Grand potential of free fermions on a three-dimensional net with coordination 2, 3 and 7 at T = 1

The infinite net has sites A to E in each cell (r₁,r₂,r₃). The bonds are A–B, A–C, A–C(0,0,−1), A–D, A–D(0,0,−1), A–E, A–E(0,0,−1), B–C(1,0,0), B–D(0,−1,0) and their translates, where a bare letter means cell 0. Spinless fermions hop with the one-particle matrix h, whose elements are −1 on every bond, at zero chemical potential. With Boltzmann's constant 1, bound W = −T ln 2 − Ω, where Ω is the grand potential per site.

Bounds are rounded outwards (lower ones down, upper ones up), and the gaps between them come from the printed numbers.

Over h's eigenvalues ε, Ω = ⟨ε⟩/2 − T⟨ln 2cosh(ε/2T)⟩. So W is the mean of g(x) = ln cosh((1/2)√x) over the spectrum of x = h². As a sum of T ln(1 + x/ν²) over Matsubara frequencies ν, g has derivatives of alternating sign. The absolute entries of h map the site weights (2, 1, 1, 1, 1) to (7, 4, 5, 5, 4), at most 5 times as much, so x ≤ 25.

Summing the squares in a row of hᵏ gives the diagonal of h²ᵏ.
At A, h²: 7×1² = 7; h⁴: 7² + 2×3² + 6×1² = 73; h⁶: 4×11² + 2×10² + 9² + 8×3² + 12×1² = 849; h⁸: 73² + 2×44² + 4×13² + 2×11² + 2×9² + 4×4² + 4×3² + 12×2² + 28×1² = 10457.
At B, h²: 3×1² = 3; h⁴: 3² + 10×1² = 19; h⁶: 9² + 2×5² + 2×3² + 4×2² + 20×1² = 185; h⁸: 19² + 8×13² + 2×12² + 2×5² + 10×3² + 2×2² + 20×1² = 2169.
At C and D, h²: 3×1² = 3; h⁴: 3² + 2×2² + 10×1² = 27; h⁶: 2×11² + 5² + 2×3² + 2² + 16×1² = 305.
At E, h²: 2×1² = 2; h⁴: 3×2² + 8×1² = 20; h⁶: 2×10² + 2×3² + 2×2² + 8×1² = 234; h⁸: 2×22² + 20² + 4×14² + 2×13² + 2×12² + 8×3² + 6×2² + 12×1² = 2886.

For k = 0, 1, …, the moments mₖ = ⟨xᵏ⟩ begin 1, 18/5, 166/5, 1878/5, 22998/5, 293958/5, 3866866/5, 51986778/5. The means of (25 − x)xᵏ begin 107/5, 284/5, 2272/5, 23952/5, 280992/5, 3482084/5.

A Gauss, Radau or Lobatto rule replaces the spectrum by a few weighted nodes with the same moments up to order K, fixing none, one or both ends of x's range as nodes. The others are the roots of a polynomial that is orthogonal under the weight which vanishes at those ends. The rule integrates a Hermite interpolant of g, whose remainder has one sign, so rules with a node at 0 give lower bounds and the others upper bounds.
K = 1: Lobatto gives (107/125) g(0) + (18/125) g(25), so W ≥ 0.261.
   Gauss gives g(18/5), so W ≤ 0.396.
K = 2: Radau gives (253/415) g(0) + (162/415) g(83/9), so W ≥ 0.340.
   Radau gives 0.9577 g(284/107) + 0.04233 g(25) ≈ 0.288 + 0.077, so W ≤ 0.365.
K = 3: Lobatto gives (143/250) g(0) + (71/170) g(8) + (22/2125) g(25) ≈ 0 + 0.3251 + 0.0188, so W ≥ 0.3439.
   Gauss, from the roots of 23x² − 291x + 284, gives 0.759115 g(1.0657) + 0.240885 g(11.5865) ≈ 0.09693 + 0.25088, so W ≤ 0.3479.
K = 4: Radau, from the roots of 781x² − 12777x + 36348, gives 0.4479 g(0) + 0.37755 g(3.6665) + 0.17456 g(12.693) ≈ 0 + 0.15167 + 0.19484, so W ≥ 0.34651.
   Radau, from the roots of 10153x² − 119851x + 102524, gives 0.734786 g(0.92845) + 0.262856 g(10.876) + 0.00235814 g(25) ≈ 0.08217 + 0.26078 + 0.00428, so W ≤ 0.34723.
K = 5: Lobatto, from the roots of 1349x² − 20874x + 53220, gives 0.4256 g(0) + 0.3814235 g(3.219400) + 0.1924226 g(12.25428) + 0.0005618 g(25) ≈ 0 + 0.136466 + 0.209142 + 0.001019, so W ≥ 0.34662.
   Gauss, from the roots of 20350x³ − 413853x² + 1971051x − 999324, gives 0.6385 g(0.5743) + 0.229323 g(6.39832) + 0.13215 g(13.364) ≈ 0.04478 + 0.14867 + 0.15332, so W ≤ 0.34677.

Gaps are relative to the last row's midpoint, W ≈ 0.347.
K | W ≥ | W ≤ | gap/W
6 | 0.346708 | 0.346739 | 0.0089%
7 | 0.3467128 | 0.3467190 | 0.0018%
8 | 0.3467163 | 0.3467178 | 0.00043%
9 | 0.34671659 | 0.34671687 | 8.1×10⁻⁵%
These rules and 14 exact moments took 0.6 s. The high-temperature series begins 9/20 − 83/480 + 313/2400 − 65161/537600 ≈ 0.2863. Over a range of T, K = 8 gives:
T | W ≥ | W ≤
4 | 0.109918 | 0.109919
2 | 0.206706 | 0.206707
1 | 0.346716 | 0.346718
1/2 | 0.48905 | 0.48939
1/4 | 0.5923 | 0.5984

Now reverse the hopping's sign on the bond A–E and its translates.
At A, h²: 7×1² = 7; h⁴: 7² + 8×1² = 57; h⁶: 5×9² + 2×6² + 20×1² = 497.
At B, h²: 3×1² = 3; h⁴: 3² + 10×1² = 19; h⁶: 9² + 2×5² + 2×2² + 22×1² = 161.
At C and D, h²: 3×1² = 3; h⁴: 3² + 2² + 10×1² = 23; h⁶: 2×9² + 5² + 2² + 18×1² = 209.
At E, h²: 2×1² = 2; h⁴: 2² + 8×1² = 12; h⁶: 2×6² + 10×1² = 82.
The moments become 1, 18/5, 134/5, 1158/5, 2142, 103878/5, …, first differing at m₂. With the same K for both models, it takes K = 3 to prove that this lowers Ω, by W ≥ 0.3569 against the old bound, W ≤ 0.3479.